Seven quantum particles joined as a network of 13 bonds: bounds from springs

Seven distinguishable particles of mass 1 move in the three-dimensional continuum at zero total momentum. They are bonded along 12, 13, 14, 16, 23, 25, 26, 34, 36, 37, 45, 56, 67, and H = Σpᵢ²/2mᵢ + Σ_bonds v(r), with ħ = 1. Bound the ground-state energy E for v = −1/√r and v = r.

Bounds are rounded outwards (lower ones down, upper ones up), and the constants in their formulas in the safe direction. Percentages come from the printed numbers.

If the kinetic energy is at least Σap², with each p conjugate to its bond, then E is at least the sum of the lowest levels e(a) of ap² + v. The naive split divides each particle's 1/2m equally among its bonds. Any springs kr²/2 on the bonds give a split that wastes nothing: if their ground state has ⟨r²⟩ = (3/2)D on a bond, then a = kD²/2 and p = Σₗ⟨rₗ·r⟩pₗ/⟨r²⟩ (optimized Hall–Post). In the tables D, a and e are rounded down in turn, and sums count each bond of a row. For k = 1 the normal modes' z = ω² solve (z³ − 11z² + 36z − 35)(z³ − 15z² + 72z − 109) = 0, and are 1.80, 3.12, 3.29, 5.35, 5.91, 6.53, so Σω = ΣD ≈ 12.22.
bonds | naive a | D | a
12 | 1/8 + 1/8 = 1/4 | 0.91172 | 0.41561
13, 26 | 1/8 + 1/10 = 9/40 | 0.86743 | 0.37621
14, 25 | 1/8 + 1/6 = 7/24 | 0.97611 | 0.47639
16, 23 | 1/8 + 1/10 = 9/40 | 0.88224 | 0.38917
34, 56 | 1/10 + 1/6 = 4/15 | 0.95299 | 0.45409
36 | 1/10 + 1/10 = 1/5 | 0.82918 | 0.34376
37, 67 | 1/10 + 1/4 = 7/20 | 1.04204 | 0.54292
45 | 1/6 + 1/6 = 1/3 | 1.03868 | 0.53942

For v = −1/√r, scaling gives e(a) ≥ −0.438042/a^(1/3). The best springs obey k ∝ 1/D^(5/4), solved by iteration (0.06 s) and rounded.
bond | naive e | e at k = 1 | tuned k | D | a | e
12 | −0.6954 | −0.5870 | 0.89 | 0.9674 | 0.4164 | −0.5867
13 (×2) | −0.7203 | −0.6068 | 0.95 | 0.9175 | 0.3998 | −0.5947
14 (×2) | −0.6606 | −0.5609 | 0.76 | 1.1005 | 0.4602 | −0.5674
16 (×2) | −0.7203 | −0.6000 | 0.93 | 0.9336 | 0.4052 | −0.5920
34 (×2) | −0.6806 | −0.5700 | 0.78 | 1.0738 | 0.4496 | −0.5718
36 | −0.7491 | −0.6254 | 1 | 0.8812 | 0.3882 | −0.6005
37 (×2) | −0.6216 | −0.5370 | 0.64 | 1.2580 | 0.5064 | −0.5496
45 | −0.6318 | −0.5382 | 0.66 | 1.2267 | 0.4965 | −0.5532
Summing over bonds gives E ≥ −8.8831 (naive), −7.5000 (k = 1) and −7.4914 (tuned k). Parabolas α + 0.0622 kr²/2 that touch v lie above it, so envelope theory gives Σα + (3/2)Σω ≤ −10.2768 + 16.4852 × √0.0622, and E ≤ −6.1654. A Gaussian with variances sD has ⟨H⟩ ≤ 4.1213/s − 11.072/s^(1/4), so E ≤ −7.2721 at s = 1.7. Write it as exp(−ρ²/4s). Any function of this hyperradius ρ sees at most −0.91585∇² − 22.402/√ρ in 18 dimensions, the operator that reproduces those terms, so E ≤ −7.3119.
Thus −7.4914 ≤ E ≤ −7.3119. Relative to the best upper bound, the three splits fall short by 21%, 2.6% and 2.5%, and the envelope misses by 16%. Tuning the springs closes 5% of the gap left at k = 1.

For v = r, scaling gives e(a) ≥ 2.3381 a^(1/3). The best springs obey k ∝ 1/√D, solved by iteration (0.06 s) and rounded.
bond | naive e | e at k = 1 | tuned k | D | a | e
12 | 1.472 | 1.74485 | 0.95 | 0.93371 | 0.41411 | 1.74274
13 (×2) | 1.422 | 1.68787 | 0.98 | 0.88574 | 0.38442 | 1.70006
14 (×2) | 1.550 | 1.82606 | 0.91 | 1.01688 | 0.47049 | 1.81849
16 (×2) | 1.422 | 1.70703 | 0.97 | 0.90121 | 0.39390 | 1.71392
34 (×2) | 1.504 | 1.79711 | 0.92 | 0.99155 | 0.45225 | 1.79468
36 | 1.367 | 1.63787 | 1 | 0.84667 | 0.35842 | 1.66083
37 (×2) | 1.647 | 1.90739 | 0.88 | 1.10028 | 0.53267 | 1.89531
45 | 1.621 | 1.90329 | 0.88 | 1.09577 | 0.52831 | 1.89013
Summing over bonds gives E ≥ 19.550 (naive), 23.13693 (k = 1) and 23.13862 (tuned k). Parabolas α + 0.853 kr²/2 that touch v lie above it, so envelope theory gives Σα + (3/2)Σω ≤ 8.169 + 17.692 × √0.853, and E ≤ 24.509. A Gaussian with variances sD has ⟨H⟩ ≤ 4.4228/s + 20.459 √s, so E ≤ 23.206 at s = 0.572. Functions of its hyperradius see at most −0.98285∇² + 4.8897 ρ in 18 dimensions, so E ≤ 23.192.
Thus 23.13862 ≤ E ≤ 23.192. Relative to the best upper bound, the three splits fall short by 16%, 0.24% and 0.23%, and the envelope misses by 5.7%. Tuning the springs closes 3% of the gap left at k = 1.